Testing the correlations of five spins 3/2

Let Cᵢⱼ = 4⟨Sᵢ·Sⱼ⟩, with ħ = 1. Does any state have these values?
  (a) C₁₂ = −5.7, C₁₃ = −4.8, C₁₄ = −2.7, C₁₅ = −2.7, C₂₃ = −2.7, C₂₄ = −4.8, C₂₅ = 2.7, C₃₄ = −5.7, C₃₅ = −2.7, C₄₅ = 2.7
  (b) C₁₂ = −3.5, C₁₃ = −3, C₁₄ = −1.5, C₁₅ = −13.5, C₂₃ = −14.6, C₂₄ = 3.6, C₂₅ = −2, C₃₄ = −9.1, C₃₅ = −0.5, C₄₅ = −4.5
  (c) C₁₂ = −5.9, C₁₃ = −4.1, C₁₄ = −3.6, C₁₅ = 2.1, C₂₃ = −4.1, C₂₄ = −6.6, C₂₅ = 3.1, C₃₄ = 1.6, C₃₅ = −13.6, C₄₅ = −5.1

(a) Each lies in a pair's range, [−15, 9]. The total spin S of a group fixes Σ Sᵢ·Sⱼ over its pairs at [S(S+1) − Σ s(s+1)]/2, and two groups with largest spins a ≥ b have a scalar product of at least −b(a + 1). So sums of C have floors, which the tables test on each group of sites.

For three sites, the sum over all pairs is at least 4·(3/4 − 3·(15/4))/2, at S = 1/2. The sum from each site in turn to the rest, such as C₁₂ + C₁₃, is at least 4·(−3/2)·4.
sites | all pairs ≥ −21 | each site with the rest ≥ −24
1 2 3 | −13.2 | −10.5, −8.4, −7.5
1 2 4 | −13.2 | −8.4, −10.5, −7.5
1 2 5 | −5.7 | −8.4, −3, 0
1 3 4 | −13.2 | −7.5, −10.5, −8.4
1 3 5 | −10.2 | −7.5, −7.5, −5.4
1 4 5 | −2.7 | −5.4, 0, 0
2 3 4 | −13.2 | −7.5, −8.4, −10.5
2 3 5 | −2.7 | 0, −5.4, 0
2 4 5 | 0.6 | −2.1, −2.1, 5.4
3 4 5 | −5.7 | −8.4, −3, 0

For four sites, the sum over all pairs is at least 4·(0 − 4·(15/4))/2, at S = 0. The sum from each site in turn to the rest, such as C₁₂ + C₁₃ + C₁₄, is at least 4·(−3/2)·(11/2). The three ways of splitting them into two pairs give sums such as C₁₃ + C₁₄ + C₂₃ + C₂₄, of at least 4·(−3)·4.
sites | all pairs ≥ −30 | each site with the rest ≥ −33 | two against two ≥ −48
1 2 3 4 | −26.4 | −13.2, −13.2, −13.2, −13.2 | −15, −16.8, −21
1 2 3 5 | −15.9 | −13.2, −5.7, −10.2, −2.7 | −7.5, −13.8, −10.5
1 2 4 5 | −10.5 | −11.1, −7.8, −4.8, 2.7 | −7.5, −10.5, −3
1 3 4 5 | −15.9 | −10.2, −13.2, −5.7, −2.7 | −13.8, −10.5, −7.5
2 3 4 5 | −10.5 | −4.8, −11.1, −7.8, 2.7 | −10.5, −3, −7.5

For five sites, the sum over all pairs is at least 4·(3/4 − 5·(15/4))/2, at S = 1/2. The sum from each site in turn to the rest, such as C₁₂ + C₁₃ + C₁₄ + C₁₅, is at least 4·(−3/2)·7.
sites | all pairs ≥ −36 | each site with the rest ≥ −42
1 2 3 4 5 | −26.4 | −15.9, −10.5, −15.9, −10.5, 0

All pass, which alone proves nothing. They belong to the mixture of 50% (1,3)(2,4)↑₅, 30% ↓₁↑₂↓₃↑₄↑₅ and 20% (1,2)(3,4)↑₅, where (i,j) is a singlet and an arrow a fully polarized spin.

(b) Each lies in a pair's range, [−15, 9].

sites | all pairs ≥ −21 | each site with the rest ≥ −24
1 2 3 | −21.1 | −6.5, −18.1, −17.6
1 2 4 | −1.4 | −5, 0.1, 2.1
1 2 5 | −19 | −17, −5.5, −15.5
1 3 4 | −13.6 | −4.5, −12.1, −10.6
1 3 5 | −17 | −16.5, −3.5, −14
1 4 5 | −19.5 | −15, −6, −18
2 3 4 | −20.1 | −11, −23.7, −5.5
2 3 5 | −17.1 | −16.6, −15.1, −2.5
2 4 5 | −2.9 | 1.6, −0.9, −6.5
3 4 5 | −14.1 | −9.6, −13.6, −5

So no state has them: C₁₂ + C₁₃ + C₂₃ = −3.5 − 3 − 14.6 = −21.1 is 0.48% beyond its floor.

(c) Each lies in a pair's range, [−15, 9].

sites | all pairs ≥ −21 | each site with the rest ≥ −24
1 2 3 | −14.1 | −10, −10, −8.2
1 2 4 | −16.1 | −9.5, −12.5, −10.2
1 2 5 | −0.7 | −3.8, −2.8, 5.2
1 3 4 | −6.1 | −7.7, −2.5, −2
1 3 5 | −15.6 | −2, −17.7, −11.5
1 4 5 | −6.6 | −1.5, −8.7, −3
2 3 4 | −9.1 | −10.7, −2.5, −5
2 3 5 | −14.6 | −1, −17.7, −10.5
2 4 5 | −8.6 | −3.5, −11.7, −2
3 4 5 | −17.1 | −12, −3.5, −18.7

For four sites, the sum over all pairs is at least 4·(0 − 4·(15/4))/2, at S = 0. The sum from each site in turn to the rest, such as C₁₂ + C₁₃ + C₁₄, is at least 4·(−3/2)·(11/2). The three ways of splitting them into two pairs give sums such as C₁₃ + C₁₄ + C₂₃ + C₂₄, of at least 4·(−3)·4.
sites | all pairs ≥ −30 | each site with the rest ≥ −33 | two against two ≥ −48
1 2 3 4 | −22.7 | −13.6, −16.6, −6.6, −8.6 | −18.4, −12, −15
1 2 3 5 | −22.5 | −7.9, −6.9, −21.8, −8.4 | −3, −21.5, −20.5
1 2 4 5 | −16 | −7.4, −9.4, −15.3, 0.1 | −5, −15.5, −11.5
1 3 4 5 | −22.7 | −5.6, −16.1, −7.1, −16.6 | −13.5, −5.5, −26.4
2 3 4 5 | −24.7 | −7.6, −16.1, −10.1, −15.6 | −15.5, −4.5, −29.4

For five sites, the sum over all pairs is at least 4·(3/4 − 5·(15/4))/2, at S = 1/2. The sum from each site in turn to the rest, such as C₁₂ + C₁₃ + C₁₄ + C₁₅, is at least 4·(−3/2)·7.
sites | all pairs ≥ −36 | each site with the rest ≥ −42
1 2 3 4 5 | −36.2 | −11.5, −13.5, −20.2, −13.7, −13.5

So no state has them: C₁₂ + C₁₃ + C₁₄ + C₁₅ + C₂₃ + C₂₄ + C₂₅ + C₃₄ + C₃₅ + C₄₅ = −5.9 − 4.1 − 3.6 + 2.1 − 4.1 − 6.6 + 3.1 + 1.6 − 13.6 − 5.1 = −36.2 is 0.56% beyond its floor.